The transverse-field Ising model on a polyhedron of 10 triangles and 2 quadrilaterals, at Γ = 1

With Pauli matrices on 9 sites, H = C − Γ Σ Xᵢ and C = Σ J ZᵢZⱼ over 19 bonds:
J = 2 on 5–6, 6–8
J = 1 on 1–2, 2–5, 3–4, 3–5, 3–8, 4–6, 6–7, 8–9
J = −1 on 1–7, 1–8, 2–3, 3–6, 4–5, 5–7, 6–9, 7–8, 7–9
Bound the lowest energy E₀.

Bounds are rounded outwards (lower ones down, upper ones up), and the values g(b) are rounded down before they are summed. Errors come from the printed bounds.

C is least, −19, in 2 configurations, such as {1,4,5,7,8} down, which frustrates 7–9. So −19 − 9×1 = −28 ≤ E₀ ≤ −19. Give each site half of its bonds' energy, of size at most ½Σ|J|. Xᵢ anticommutes with that, so E₀ ≥ −4×√(1² + 1.5²) − 2×√(1² + 2.5²) − 2×√(1² + 3²) − √(1² + 4²) ≥ −23.044. That ignores frustration. Sharing out only 0.95C, and bounding the rest by C's minimum, E₀ ≥ −0.05×19 − 4×√(1² + 1.425²) − 2×√(1² + 2.375²) − 2×√(1² + 2.85²) − √(1² + 3.8²) ≥ −23.038.

No off-diagonal element is positive, so E₀ ≥ min Hψ/ψ over configurations, for any ψ > 0 (Barta). Take ψ = r^(C/2) with r = 0.721. If flipping site i raises C by 2bᵢ, then Hψ/ψ = Σ g(bᵢ) with g(b) = −b/2 − 0.721ᵇ, which is at least −4.074 at b = 8, −3.141 at 6, −2.695 at 5, −2.271 at 4, −1.875 at 3, −1.52 at 2, −1.221 at 1, −1 at 0, −0.887 at −1, −0.924 at −2, −1.169 at −3, −1.701 at −4, −2.633 at −5, −4.119 at −6, −9.694 at −8. The worst configuration at each value of C:
C | configurations | down spins of the worst | Hψ/ψ
−19 | 2 | {1,4,5,7,8} | g(8) + 2g(6) + g(5) + 4g(3) + g(1) ≥ −21.772
−17 | 2 | {2,3,6} | 2g(6) + 2g(5) + g(4) + 3g(3) + g(−1) ≥ −20.455
−13 | 8 | {4,5,7,8} | g(8) + g(6) + g(5) + g(4) + g(3) + 3g(1) + g(−3) ≥ −18.888
−11 | 10 | {1,2,3,6} | 2g(6) + g(5) + 2g(3) + g(2) + g(1) + g(−1) + g(−3) ≥ −17.524
−9 | 8 | {1,3,4,5,7,8} | g(6) + 2g(4) + 2g(3) + 3g(1) + g(−5) ≥ −17.729
−7 | 24 | {1,4,5,7} | g(6) + g(4) + 3g(3) + 2g(1) + g(−1) + g(−6) ≥ −18.485
−5 | 44 | {2,3,5,6} | g(4) + 3g(3) + g(2) + 2g(1) + g(−1) + g(−6) ≥ −16.864
−3 | 66 | {1,4…8} | 3g(3) + 2g(2) + 2g(1) + g(−1) + g(−8) ≥ −21.688
−1 | 78 | {1,2,4,5,7} | 2g(4) + g(3) + 2g(1) + 2g(−1) + g(−3) + g(−6) ≥ −15.921
1 | 76 | {1,2,3} | g(3) + g(2) + 4g(1) + g(−2) + g(−3) + g(−6) ≥ −14.491
3 | 76 | {4…8} | g(3) + g(2) + 2g(1) + g(0) + 2g(−1) + g(−3) + g(−8) ≥ −19.474
5 | 66 | {2,4…8} | 2g(1) + 2g(0) + 4g(−1) + g(−8) ≥ −17.684
7 | 40 | {4,7} | 2g(1) + g(0) + 3g(−1) + g(−3) + g(−4) + g(−6) ≥ −13.092
9 | 12 | {3…8} | g(0) + 4g(−1) + g(−2) + 2g(−3) + g(−6) ≥ −11.929
So Barta's bound is E₀ ≥ −21.772.

The eigenvector certifies −20.40683 ≤ E₀ ≤ −20.40682. It has mean X ≈ 0.30, and weight ≈ 0.74 on the 2 minima of C. Optimized Barta and Rayleigh bounds, with sizes counted after symmetry, and errors from that upper end relative to the 1.40682 that it gains below −19:
  log ψ ∝ C (1 parameter): −21.763 (96.4%) and −20.168 (17%)
  a weight per bond (19 parameters): −20.638 (16%) and −20.270 (9.7%)
  + ZᵢZⱼ at distance 2 (34 parameters): −20.521 (8.1%) and −20.355 (3.7%)
  + all ZᵢZⱼ (36 parameters): −20.505 (7.0%) and −20.357 (3.5%)
  + any function of each bᵢ (60 parameters, 0.4 s): −20.4156 (0.62%) and −20.4046 (0.16%)
Minimizing ⟨H⟩ subject only to ⟨O†O⟩ ≥ 0 needs no enumeration. It gives −20.586 (13%; 117 moments) with O spanned by 1 and single Paulis, −20.580 (12%; 335 moments) with bond ZZ too and −20.4106 (0.27%; 2448 moments, 4 s) with all bond strings.

The two simple lower bounds at other fields, each retuned, with wC shared out among the sites and the rest bounded by C's minimum:
Γ | w | anticommutation ≥ | r | Barta ≥ | E₀ ≤
0.25 | 0.25 | −20.02 | 0.6 | −19.42 | −19.09
3 | 1 | −34.72 | 0.844 | −32.98 | −30.37
10 | 1 | −92.72 | 0.9489 | −91.54 | −90.68